Energy bounds for the spin-1 XX–Ising chain with bonds from the substitution A → AB, B → AABB

An infinite chain has spins Sₙ of length 1 (ħ = 1). A bond of type A adds 0.5 (SˣₙSˣₙ₊₁ + SʸₙSʸₙ₊₁) to H, and one of type B adds SᶻₙSᶻₙ₊₁. The letters are those of the infinite word that A → AB, B → AABB generates. Bound the ground-state energy per site, e.

Bounds are rounded outwards (lower ones down, upper ones up). Gaps come from the printed bounds.

The word begins ABAABBABABAABBAABBABAABB. The letter counts transform by [[1, 2], [1, 2]], with leading eigenvalue 3, so A and B have frequencies 1/2 and 1/2. Counting longer words in the substituted ones gives theirs likewise. Share each term equally among the windows of three spins that hold it. H is the sum of the windows' operators, so e is at least the mean of their lowest levels.

bonds | frequency | operator | lowest level
AA | 1/6 | 0.25 (Sˣ₁Sˣ₂ + Sʸ₁Sʸ₂) + 0.25 (Sˣ₂Sˣ₃ + Sʸ₂Sʸ₃) | −√6/4 ≈ −0.6124
AB | 1/3 | 0.25 (Sˣ₁Sˣ₂ + Sʸ₁Sʸ₂) + 0.5 Sᶻ₂Sᶻ₃ | −√6/4 ≈ −0.6124
BA | 1/3 | 0.5 Sᶻ₁Sᶻ₂ + 0.25 (Sˣ₂Sˣ₃ + Sʸ₂Sʸ₃) | −√6/4 ≈ −0.6124
BB | 1/6 | 0.5 Sᶻ₁Sᶻ₂ + 0.5 Sᶻ₂Sᶻ₃ | −1

So e ≥ −0.6770.

On four spins equal shares give −0.6611. Shares may depend on the word, if they still add up along the chain. These optimized and rounded ones do better:

bonds | frequency | operator | lowest level
AAB | 1/6 | 0.1 (Sˣ₁Sˣ₂ + Sʸ₁Sʸ₂) + 0.2 (Sˣ₂Sˣ₃ + Sʸ₂Sʸ₃) + 0.2 Sᶻ₃Sᶻ₄ | −0.4478
ABA | 1/6 | 0.2 (Sˣ₁Sˣ₂ + Sʸ₁Sʸ₂) + 0.6 Sᶻ₂Sᶻ₃ + 0.2 (Sˣ₃Sˣ₄ + Sʸ₃Sʸ₄) | −0.7621
ABB | 1/6 | 0.2 (Sˣ₁Sˣ₂ + Sʸ₁Sʸ₂) + 0.8 Sᶻ₂Sᶻ₃ | −3√2/5 ≈ −0.8485
BAA | 1/6 | 0.2 Sᶻ₁Sᶻ₂ + 0.2 (Sˣ₂Sˣ₃ + Sʸ₂Sʸ₃) + 0.1 (Sˣ₃Sˣ₄ + Sʸ₃Sʸ₄) | −0.4478
BAB | 1/6 | 0.2 Sᶻ₁Sᶻ₂ + 0.1 (Sˣ₂Sˣ₃ + Sʸ₂Sʸ₃) + 0.2 Sᶻ₃Sᶻ₄ | −3√2/10 ≈ −0.4243
BBA | 1/6 | 0.8 Sᶻ₂Sᶻ₃ + 0.2 (Sˣ₃Sˣ₄ + Sʸ₃Sʸ₄) | −3√2/5 ≈ −0.8485

So e ≥ −0.6299.

On five spins equal shares give −0.6396. These optimized and rounded ones do better:

bonds | frequency | operator | lowest level
AABB | 1/6 | 0.2 (Sˣ₂Sˣ₃ + Sʸ₂Sʸ₃) + 0.5 Sᶻ₃Sᶻ₄ | −√33/10 ≈ −0.5745
ABAA | 1/9 | 0.1 (Sˣ₁Sˣ₂ + Sʸ₁Sʸ₂) + 0.6 Sᶻ₂Sᶻ₃ + 0.3 (Sˣ₃Sˣ₄ + Sʸ₃Sʸ₄) | −0.7722
ABAB | 1/18 | 0.1 (Sˣ₁Sˣ₂ + Sʸ₁Sʸ₂) + 0.5 Sᶻ₂Sᶻ₃ + 0.1 (Sˣ₃Sˣ₄ + Sʸ₃Sʸ₄) | −0.5443
ABBA | 1/6 | 0 | 0
BAAB | 1/6 | 0.3 (Sˣ₃Sˣ₄ + Sʸ₃Sʸ₄) + 0.5 Sᶻ₄Sᶻ₅ | −√43/10 ≈ −0.6557
BABA | 1/6 | 0.1 Sᶻ₁Sᶻ₂ + 0.1 (Sˣ₂Sˣ₃ + Sʸ₂Sʸ₃) + 0.4 Sᶻ₃Sᶻ₄ + 0.2 (Sˣ₄Sˣ₅ + Sʸ₄Sʸ₅) | −0.6162
BBAA | 1/18 | Sᶻ₂Sᶻ₃ + 0.5 (Sˣ₃Sˣ₄ + Sʸ₃Sʸ₄) | −√6/2 ≈ −1.2247
BBAB | 1/9 | 0.9 Sᶻ₂Sᶻ₃ + 0.3 (Sˣ₃Sˣ₄ + Sʸ₃Sʸ₄) | −3√11/10 ≈ −0.9950

So e ≥ −0.6024.

From above, cut the chain into blocks in symmetrized ground states, so that cut bonds average to zero. For example, open blocks have ground energies −0.707 for A, −1.000 for B, −1.855 for AAB, −1.618 for ABA, −2.225 for ABB and −2.121 for BAB. Optimized cuts give e ≤ −0.451 for blocks of up to 2 spins, −0.544 for 4, −0.564 for 6, −0.571 for 8 and −0.578 for 10. With up to six, the main blocks are BAABB (56% of the spins), ABBAB (33%) and ABB (8%). After 6 substitutions A and B become blocks of 486 and 972 spins that tile the chain with the frequencies of A and B. On them, matrix-product states of bond dimension 16 have energies of at most −288.77 and −578.35, so the mean energy over the mean length gives e ≤ −0.5947.

In the optimized lower bounds below, each window may pass to the next any operator on their common spins, which can beat the shares printed above. A gap is the distance to −0.5947, as a fraction of |e| ≈ 0.5947.

spins | words | equal shares | gap | optimized | gap | time
3 | 4 | −0.6770 | 14% | −0.650 | 9.3% | 0.2 s
4 | 6 | −0.6611 | 11% | −0.611 | 2.7% | 0.8 s
5 | 8 | −0.6396 | 7.6% | −0.5961 | 0.24% | 9 s

Hence −0.5961 ≤ e ≤ −0.5947. The lower bound comes from the optimized windows of five spins in this table, by a separate certificate that is not printed.